A donor near a hard surface in a strong magnetic field

A unit charge sits at the origin, and the electron is kept to −1 < z by a hard wall, with no image forces. In effective atomic units the nonrelativistic electron has H = ½(p + A)² − 10 − 1/r, with A = 10(−y, x, 0), so B = 20, and the lowest Landau level is at 0. In the 3D continuum, enclose E, the lowest level with L_z = −1.

Bounds, including those on constants and percentages, are rounded outwards (lower ones down, upper ones up), as are the least and greatest depths. Gaps and percentages come from the printed numbers.

The Landau level n costs 20n. Let Vₙ(z) be the attraction's element between levels 0 and n. A unit charge at the origin has V₀ = √10·[(1 − 2ζ²)g + 2ζ]/2, with ζ = √10·|z| and g = √π exp(ζ²) erfc ζ. That peaks at ½√(10π) ≤ 2.81, where (Vₙ/V₀)² = 1/8, 3/64 and 25/1024 for n = 1, 2, 3, and falls as 1/|z| − 0.1/|z|³. On n ≥ 1, a computed matrix norm gives 1/r ≤ 0.73n√B, so the attraction uses at most 0.73/√20 ≤ 0.17 of those levels' cost. Completing the square on them puts E between the lowest levels of the 1D wells V₀ and
  W = V₀ + Y/0.83,  Y = Σ Vₙχₙ over all n ≥ 1.
Freezing z gives χₙ = Vₙ/(20n), and Schur's test allows the smoothed χₙ = (20n + ½p_z²)⁻¹Vₙ, taken on the whole line. The table's Y is summed from unrounded Vₙ.
z | axial attraction | V₀ | V₁ | V₂ | frozen Y | smoothed Y
0 | ∞ | 2.80 | 0.991 | 0.61 | 0.066 | 0.048
0.1 | 10.0 | 2.62 | 0.826 | 0.46 | 0.042 | 0.035
0.2 | 5.00 | 2.31 | 0.593 | 0.28 | 0.020 | 0.020
0.4 | 2.50 | 1.75 | 0.288 | 0.093 | 0.0044 | 0.0052
0.8 | 1.25 | 1.10 | 0.0820 | 0.014 | 3.4e-4 | 4.4e-4
2 | 0.500 | 0.488 | 0.00795 | 3.2e-4 | 3.2e-6 | 3.4e-6
8 | 0.125 | 0.125 | 1.37e-4 | 3.9e-7 | 9.4e-10 | 9.4e-10

The nodes of u″ = −q²u, q² = 2(depth + ε), count the levels below ε. Take ε = −1.41 with the frozen W's greatest depth in each step, and ε = −1.07 with V₀'s least. Start from u(−1) = 0, and carry q and u′/u unrounded.
z | greatest | q | final u′/u | least | q | final u′/u
−1 to −0.5 | 1.55 | 0.529 | 1.95 | 0.917 | 0.553i | 2.05
−0.5 to −0.37 | 1.84 | 0.927 | 1.47 | 1.53 | 0.959 | 1.52
−0.37 to −0.25 | 2.18 | 1.24 | 1.09 | 1.82 | 1.22 | 1.13
−0.25 to −0.16 | 2.48 | 1.46 | 0.814 | 2.15 | 1.47 | 0.850
−0.16 to −0.06 | 2.8 | 1.67 | 0.493 | 2.43 | 1.65 | 0.530
−0.06 to 0.07 | 2.89 | 1.72 | 0.0951 | 2.7 | 1.81 | 0.0919
0.07 to 0.16 | 2.77 | 1.65 | −0.150 | 2.43 | 1.65 | −0.153
0.16 to 0.24 | 2.48 | 1.46 | −0.326 | 2.18 | 1.49 | −0.336
0.24 to 0.33 | 2.21 | 1.26 | −0.485 | 1.92 | 1.30 | −0.505
0.33 to 0.44 | 1.94 | 1.03 | −0.636 | 1.65 | 1.08 | −0.671
0.44 to 0.56 | 1.67 | 0.721 | −0.757 | 1.42 | 0.837 | −0.821
0.56 to 0.7 | 1.44 | 0.245 | −0.856 | 1.21 | 0.529 | −0.973
0.7 to 0.9 | 1.23 | 0.600i | −0.945 | 1 | 0.374i | −1.17
0.9 to 1.3 | 1.01 | 0.894i | −1.00 | 0.726 | 0.829i | −1.66
Beyond 1.3 the depths 0.729 and 0 add a node if u′/u < −1.17 and −1.46. With 0 and 1 nodes, −1.41 ≤ E ≤ −1.07.

With fine steps, and χ₁ to χ_N smoothed and used in the trial f(z)(|0⟩ + Σχₙ|n⟩):
N | lower | upper | gap/binding | seconds
0 | −1.265 | −1.244 | 1.7% | 0.2
1 | −1.2621 | −1.2551 | 0.56% | 0.2
3 | −1.2618 | −1.2571 | 0.37% | 0.2
10 | −1.2617 | −1.2576 | 0.33% | 0.2
40 | −1.2617 | −1.2576 | 0.33% | 0.2
Relative gaps use the electron's binding energy at the best upper bound, 1.2576. The adiabatic approximation, which keeps V₀ alone, has its level between −1.2444 and −1.2443. So the fine steps account for a gap of at most 0.0080%, and that approximation misses between 1.0% and 1.4% of the binding.

The adiabatic state has ⟨V₀⟩ ≈ 1.84, ⟨z⟩ ≈ 0.30 and √⟨z²⟩ ≈ 0.628 (uncertified), and rms distance from the axis √(4/20) ≈ 0.447.

Varying the wall's z:
wall's z | lower | upper
1 | −0.177300 | −0.177277
0 | −0.37633 | −0.37601
−0.2 | −0.50849 | −0.50755
−0.5 | −0.8301 | −0.8274
−1 | −1.2617 | −1.2576
−2 | −1.4539 | −1.4499